Lower bounds from spin-reflection positivity for tetravinylethylene in the Pariser–Parr–Pople model

The molecule is C₁₀H₁₂, with the SMILES C=CC(C=C)=C(C=C)C=C. Its 10 carbons, numbered in that order, have one π orbital each, and the nine bonds are 1–2–3–4–5, 6–7–8, 9–10, 3–6 and 6–9. The Hamiltonian is H = −t Σ hᵢⱼ + U Σ nᵢ↑nᵢ↓ + Σ Vᵢⱼ(nᵢ − 1)(nⱼ − 1), where hᵢⱼ = Σσ (c†ᵢσ cⱼσ + h.c.) hops along a bond. Here t = 2.4 eV and U = 11.13 eV. The geometry is idealized as flat, with bonds of 1.4 Å and 120° angles; 1–2–3–6, 6–3–4–5, 2–3–6–7, 3–6–7–8 and 3–6–9–10 are trans. The last sum has each pair of atoms once. At r Å apart, Vᵢⱼ is the Mataga–Nishimoto form U/(1 + Ur/14.4) rounded to 0.01 eV, which at the shortest distances gives 5.35 eV at 1.40 Å, 3.87 eV at 2.425 Å and 3.52 eV at 2.80 Å.

E(M) is the lowest energy of this finite lattice model with 10 π electrons and Sᶻ = M, that is, with total spin at least M. We certify these energies and the spin gap.

Bounds are rounded outwards (lower ones down, upper ones up), unless marked ≈. Differences and percentages come from the printed numbers, and errors marked < are rounded up.

Atoms 1, 3, 5, 7 and 9 form one sublattice, against five in the other, and we start from half the difference, M = 0. Exchange particles and holes for the down spins, with a sign on one sublattice. A state becomes a 252×252 matrix W, indexed by the occupations a of five up electrons and b of five down holes. H acts as L(W) = TW + WT + D∘W, where T is the spinless hopping, ∘ multiplies entries, and D(a, b) = ½Σᵢⱼ Vᵢⱼ(aᵢ − bᵢ)(aⱼ − bⱼ) with Vᵢᵢ = 11.13 eV. Moving one electron from atom 1 to 2 costs D = 11.13 − 5.35 = 5.78 eV. The matrix V has no eigenvalue below 4.55 eV, so the cross term −a·Vb is minus a Gram matrix.

Replacing a Hermitian W by |W| can't raise that term and changes no other, so some lowest state has W₀ ⪰ 0 (Lieb). If W ≻ 0 and L(W) ⪰ eW, then E(0) tr(W₀W) = tr(W₀L(W)) ≥ e tr(W₀W). This matrix form of Barta's bound needs only 252×252 factorizations for 63,504 amplitudes. The Hückel levels are ±5.208, ±3.555, ±2.400 (twice) and ±0.747 eV. W = 1 has L(W) = 2T, so the lowest five give e ≈ 2×(−14.310) = −28.620 eV. The best determinant found gives −14.69023 eV and a converged Lanczos vector −16.98878 eV. Errors below are measured from the latter, as shares of the correlation energy between the two, 2.29855 eV.

The matrix exp(−βT) is a projected spin-density-wave state, and multiplying its entries by exp(−gD), a Jastrow factor, keeps it positive (β and g are in 1/eV). With tr W² = 1 and δ = 10⁻⁷ added to the diagonal, the largest e and the Rayleigh quotient bracket E(0) (a dash is below −100):

β | g = 0 | g = 0.02 | g = 0.05 | g = 0.07 | g = 0.1
0.15 | [−20.6, −12.0] | [−21.2, −11.3] | [−22.0, −10.1] | [−22.5, −9.3] | [−23.3, −8.1]
0.3 | [−56, −15.2] | [−22.6, −15.2] | [−18.9, −14.6] | [−19.5, −14.1] | [−20.4, −13.0]
0.4 | [–, −15.4] | [−50, −15.8] | [−18.2, −15.8] | [−18.4, −15.5] | [−19.4, −14.7]
0.7 | [–, −14.6] | [–, −15.6] | [−38, −16.50] | [−22.8, −16.73] | [−19.0, −16.53]
1.5 | [–, −13.5] | [–, −14.7] | [−61, −16.03] | [−43, −16.50] | [−34, −16.66]
3 | [–, −13.2] | [–, −14.5] | [–, −15.8] | [–, −16.32] | [–, −16.54]

The best lower bound here, at β = 0.4 and g = 0.05, errs by 53%, and the best upper bound, at β = 0.7 and g = 0.07, by 11%. Lanczos vectors grown from W = 1 needn't be positive, so δ is tuned for their lower bounds.

steps | least eigenvalue of W | δ | E(0) ≥ | error | E(0) ≤ | error
4 | −0.04 | 0.1 | −21.02 | 175% | −14.119 | 125%
8 | −0.01 | 0.1 | −19.33 | 102% | −16.745 | 11%
12 | −0.004 | 0.03 | −19.84 | 124% | −16.9804 | 0.36%
16 | −10⁻⁴ | 0.001 | −17.37 | 17% | −16.98846 | 0.014%
24 | −7×10⁻⁶ | 3×10⁻⁴ | −17.15 | 7.0% | −16.98878 | <0.0005%

After 65 Lanczos steps, W's eigenvalues begin 0.812, 0.349, 0.206, 0.205 and 0.205. With δ = 10⁻⁹ it proves −16.98879 ≤ E(0) ≤ −16.98878 eV, in 0.5 s. Other sectors go the same way.

M | size of W | free electrons | E(M) ≥ | E(M) ≤ | E(M) − E(M − 1)
0 | 252 | −28.620 | −16.9888 | −16.9887 | –
1 | 210 | −27.126 | −16.0737 | −16.0736 | [0.9150, 0.9152]
2 | 120 | −22.326 | −13.2841 | −13.2840 | [2.7895, 2.7897]
3 | 45 | −17.526 | −10.3247 | −10.3246 | [2.9593, 2.9595]
4 | 10 | −10.416 | −6.2064 | −6.2063 | [4.1182, 4.1184]
5 | 1 | 0.000 | 0.0000 | 0.0000 | [6.2063, 6.2064]

So the ground state is a singlet, and the lowest state of higher spin is 0.9150 to 0.9152 eV above it, against 1.494 eV for free electrons.